Anisotropic chiral Rabi model with a Kerr term: bounds on ⟨b†b⟩

A doublet (σz = ±1, σ₊ = σ₋† = |↑⟩⟨↓|) couples to untruncated oscillators a and b. In units of a's quantum,
H = a†a + 0.5b†b + 0.25σz + 0.2a†²a² + (aσ₊ + a†σ₋) + 0.6(b†σ₊ + bσ₋).
Enclose ⟨b†b⟩ in the lowest of the states that H connects to |0,0,↓⟩ (no quanta in a, none in b).

Bounds are rounded outwards (lower ones down, upper ones up), and pivots are rounded down. Widths come from the printed numbers.

aσ₊ annihilates |0,0,↓⟩, and b†σ₊ and a†σ₋ alternately generate |0,0,↓⟩, |0,1,↑⟩, |1,1,↓⟩, |1,2,↑⟩, |2,2,↓⟩, …. In this chain d(n) = ⟨n|H|n⟩ and β(n) = ⟨n−1|H|n⟩², counting sites from 0.
|j,j,↓⟩: d(2j) = j + 0.5j − 0.25 + 0.2j(j−1) = 0.2j² + 1.3j − 0.25, β(2j) = j.
|j,j+1,↑⟩: d(2j+1) = j + 0.5(j+1) + 0.25 + 0.2j(j−1) = 0.2j² + 1.3j + 0.75, β(2j+1) = 0.36(j+1).
Thus d = −0.25, 0.75, 1.25, 2.25, 3.15, 4.15, 5.45, 6.45, … and β = 0, 0.36, 1, 0.72, 2, 1.08, 3, 1.44, ….

The lowest state is a trial state for H + εb†b, whose lowest level therefore obeys E(ε) ≤ E(0) + ε⟨b†b⟩. So E(0) is needed from above, and E(±ε) from below. The state ψ = (100, −73, 45, −16, 6, −1) has Σψ² = 17647 and Σdψ² = −2500 + 3996.75 + 2531.25 + 576 + 113.4 + 4.15 = 4721.55, and the links subtract 2(7300√0.36 + 3285√1 + 720√0.72 + 96√2 + 6√1.08) ≥ 16835.8, so ⟨H⟩ ≤ (4721.55 − 16835.8)/17647 ≤ −0.6864. Its own value of b†b, (5329 + 2025 + 512 + 72 + 3)/17647 ≈ 0.450, is no bound.

For ε = 0.05, d(2j) = 0.2j² + 1.35j − 0.25 and d(2j+1) = 0.2j² + 1.35j + 0.8. For any weight q > 0, a link can lower the energy by at most qψ(n)² + (β/q)ψ(n−1)², by a completed square. So H ≥ diag R, with R(n) = d(n) − q(n) − β(n+1)/q(n+1) and q(0) = 0. The weights q(2j) = 1.6j and q(2j+1) = j+1 give
R(2j) = 0.2j² + 1.35j − 0.25 − 1.6j − 0.36 = 0.2j² − 0.25j − 0.61,
R(2j+1) = 0.2j² + 1.35j + 0.8 − (j+1) − 0.625 = 0.2j² + 0.35j − 0.825.
Beyond site 5, R(n) ≥ R(6) = 0.44 ≥ x = −0.6651, so there the pivots of H − x, eliminated inwards by p(n) = d(n) − x − β(n+1)/p(n+1), are at least q(n). From q(6) = 4.8, rounding down:
p(5): 4.9651 − 3/4.8 → 4.3401
p(4): 3.9151 − 1.08/4.3401 → 3.6662
p(3): 3.0151 − 2/3.6662 → 2.4695
p(2): 1.9651 − 0.72/2.4695 → 1.6735
p(1): 1.4651 − 1/1.6735 → 0.8675
p(0): 0.4151 − 0.36/0.8675 → 0.0001
All are positive, so E(0.05) ≥ −0.6651.

For ε = −0.05, d(2j) = 0.2j² + 1.25j − 0.25 and d(2j+1) = 0.2j² + 1.25j + 0.7. The same q gives R(2j) = 0.2j² − 0.35j − 0.61 and R(2j+1) = 0.2j² + 0.25j − 0.925. Beyond site 5, R(n) ≥ R(6) = 0.14 ≥ x = −0.71, and from q(6) = 4.8:
p(5): 4.71 − 3/4.8 → 4.085
p(4): 3.76 − 1.08/4.085 → 3.4956
p(3): 2.86 − 2/3.4956 → 2.2878
p(2): 1.91 − 0.72/2.2878 → 1.5952
p(1): 1.41 − 1/1.5952 → 0.7831
p(0): 0.46 − 0.36/0.7831 → 0.0002
So E(−0.05) ≥ −0.71.

Hence ⟨b†b⟩ ≥ (−0.6651 + 0.6864)/0.05 = 0.426 and ⟨b†b⟩ ≤ (−0.6864 + 0.71)/0.05 = 0.472. With more digits in the energies, and ⟨b†b⟩ ≈ 0.448 as the scale:
last site kept | ε | lower | upper | width/⟨b†b⟩
2 | ±0.1 | 0.04 | 0.82 | 1.7
2 | ±0.01 | −3.16 | 4.03 | 16
2 | ±0.001 | −35.5 | 36.3 | 160
5 | ±0.1 | 0.415 | 0.483 | 0.15
5 | ±0.01 | 0.437 | 0.459 | 0.049
5 | ±0.001 | 0.37 | 0.53 | 0.36
9 | ±0.1 | 0.416 | 0.482 | 0.15
9 | ±0.01 | 0.4445 | 0.4511 | 0.015
9 | ±0.001 | 0.44745 | 0.44811 | 0.0015

The curvature −E″(0) ≈ 0.65 adds about 0.65|ε| to the width at small ε, while errors in the energies are divided by |ε|. From the row with last site 9 and ε = ±0.001, 0.44745 ≤ ⟨b†b⟩ ≤ 0.44811.